A Delsarte–Yudin test of the axes through the tensor product of simplices with 3, 5 and 5 vertices as a ground state of −ln r on ℝP³¹

N = 75 undirected axes in ℝ³² act as classical particles. Two at an angle θ have the distance r = sin θ. The energy E sums −ln r over all 2775 pairs, and E₀ is its minimum. The candidate is the axes through the tensor products of unit vectors to the vertices of regular simplices of 3, 5 and 5 points.

Bounds are rounded outwards (lower ones down, upper ones up). Unlike other decimals, differences from a bound (also as percentages) use its printed value.

Inner products multiply. Changing a factor contributes −1/2, −1/4 and −1/4 respectively, in 2, 4 and 4 ways. For axes these inner products are squared.

With t = cos²θ, a pair has f(t) = −½ ln(1 − t). The zonal polynomials of ℝP³¹ are P₁ = (32t − 1)/31, P₂ = (408t² − 68t + 1)/341, P₃ = (3648t³ − 1368t² + 108t − 1)/2387, … Decimals are calculated from unrounded values, and then rounded.
t | partners n | f | P₁ | P₂ | P₃
1/1024 | 32 | 0.00048852 | −1/32 | 359/131072 | −0.00037530
1/256 | 16 | 0.0019569 | −7/248 | 6067/2793472 | −0.00025085
1/64 | 16 | 0.0078742 | −1/62 | 19/174592 | 215/1396736
1/16 | 8 | 0.032269 | 1/31 | −53/10912 | 83/152768
1/4 | 2 | 0.14384 | 7/31 | 19/682 | −5/4774
So E/N = ½ Σ n f = 0.35938. The candidate's structure factors S_k = 1 + Σ n P_k are S₁ = 0, S₂ = 1.1410, S₃ = 0.98869, so it's a 1-design. Any configuration's S_k are sums of squares, and for h = Σ c_k P_k,
2E/N = 75c₀ − h(1) + Σ n (f − h) + Σ_(k≥1) c_k S_k.
A bound needs h ≤ f and c₁, c₂, … ≥ 0.

With S₁ = 0 the 74 partners have the mean t = 43/2368, so Jensen's inequality suggests a tangent nearby. At t = 1/50, f = 0.010101 and f′ = 0.5102, so the tangent is h = 0.015841 + 0.49426 P₁. The slack f − h = (t − 1/50)² f⁽²⁾(ξ)/2 is nonnegative, like every derivative of f. Hence E₀/N ≥ (75c₀ − h(1))/2 ≈ (75 × 0.015841 − 0.5101)/2, and
0.3389 ≤ E₀/N ≤ 0.3594.

These bounds differ by 0.0205, which is 8.3% of the 0.247 saved over random positions. Of the slack, 7.3% comes from t = 1/1024, 2.6% from t = 1/256, 0.2% from t = 1/64, 9.5% from t = 1/16 and 80.4% from t = 1/4. The candidate is not a ground state: numerical descent reaches a verified E/N ≤ 0.3394, which is below the candidate's E/N by 0.0200, or 98% of the gap. So 0.3389 ≤ E₀/N ≤ 0.3394.